The saturation field of the spin-1 Heisenberg chain with three-site exchange

Each site n ∈ ℤ has a spin Sₙ of length 1 (ħ = 1), and

H = H₀ − h Sᶻ_total, with H₀ = Σₙ [Sₙ·Sₙ₊₁ − 0.1 {Sₙ·Sₙ₊₁, Sₙ₊₁·Sₙ₊₂}],

where braces are an anticommutator. Bracket h_sat, the least h at which the polarized state is a ground state.

Bounds and percentage ranges are rounded outwards (lower ends down, upper ends up). Excesses come from the printed numbers.

The polarized state has ⟨H₀⟩ = 1 − 0.1 × 2 = 0.8 per site. A magnon (one spin lowered by a step) of momentum k costs h + T(k), with T(k) = −1.4 + 1.6 cos k − 0.2 cos 2k.

With u = cos k, h + T = h − 0.4u² + 1.6u − 1.2. This is h at k = 0 and h − 3.2 at k = π. Over all k, the largest root in h occurs at k = π. Below it a magnon lowers the energy, so h_sat ≥ h₁ = 3.2, where h + T = −0.4(u − 5)(u + 1).

N magnons that change H₀ by E prove h_sat ≥ −E/N. A site named twice is lowered twice. On Bloch sums of the magnon pairs S₁S₂, S₁S₃, S₁S₄ and S₁S₅ with momentum 0, H₀ changes by [[−2.6, 1.8, −0.2, 0], [1.8, −3, 1.6, −0.2], [−0.2, 1.6, −2.8, 1.6], [0, −0.2, 1.6, −2.8]], with lowest level at most −5.7091, so h_sat ≥ 2.8545, not yet above h₁. Each row below limits the span from the first magnon to the last, in sites, which cramps the larger N.

N | greatest span | states | momentum | mean span | h_sat ≥ | above h₁?
2 | 48 | 49 | 0 | 6.0 | 3.2091 | yes
3 | 24 | 324 | π | 9.5 | 3.2107 | yes
4 | 12 | 430 | 0 | 7.6 | 3.1806 | no
5 | 8 | 378 | π | 6.3 | 3.0408 | no
6 | 6 | 216 | 0 | 5.4 | 2.6852 | no

The three magnons favour S₁S₃S₅ (2.1%), S₁S₃S₆ (1.8%) and S₁S₄S₆ (1.8%), with the rest spread over other configurations. A matrix-product state of bond dimension 16 has ⟨H₀⟩ ≤ 0.11486 and ⟨Sᶻ⟩ ≥ 0.78721 per site, which gives h_sat ≥ (0.8 − 0.11486)/(1 − 0.78721) ≥ 3.2197.

From above, H is the sum of the translates of

K = (1/2) (S₁·S₂ + S₂·S₃) − (1/10) {S₁·S₂, S₂·S₃} − h[(1/3) (Sᶻ₁ + Sᶻ₂ + Sᶻ₃)],

whose polarized state lies below all its states with 1, 2, 3 and 4 magnons beyond h ≈ 3.600, 4.016, 2.677 and 2.008 respectively (no larger number needs more than the highest of these), so h_sat ≤ 4.016. Longer runs of sites, and added terms that cancel between translates, give these upper bounds:

cluster | equal shares | best terms added | excess over 3.2197 | time
S₁S₂S₃ | 4.016 | 3.278 | 1.8% | 0.06 s
S₁…S₄ | 3.731 | 3.275 | 1.7% | 0.09 s
S₁…S₅ | 3.638 | 3.255 | 1.1% | 0.3 s

So 3.2197 ≤ h_sat ≤ 3.255, which exceeds h₁ by 0.61 to 1.72%. The lower bound comes from the matrix-product state, and the upper from the row S₁…S₅, by separate certificates that are not printed.

With coupling g on {Sₙ·Sₙ₊₁, Sₙ₊₁·Sₙ₊₂}, and 2, 3 and 4 magnons kept within spans of only 32, 16 and 10 sites, which can understate or hide their binding:

g | h₁ | reached at | from 2 to 4 magnons | best upper bound on S₁…S₅
−0.05 | 3.6 | k = π | not needed | 3.6001
−0.15 | 2.8 | k = π | 2.9868 (N = 4) | 3.1163
−0.2 | 2.4 | k = π | 2.8576 (N = 4) | 3.0702
−0.3 | 1.6 | k = π | 2.6767 (N = 4) | 3.1122
−0.4 | 0.8 | k = π | 2.5455 (N = 4) | 3.1971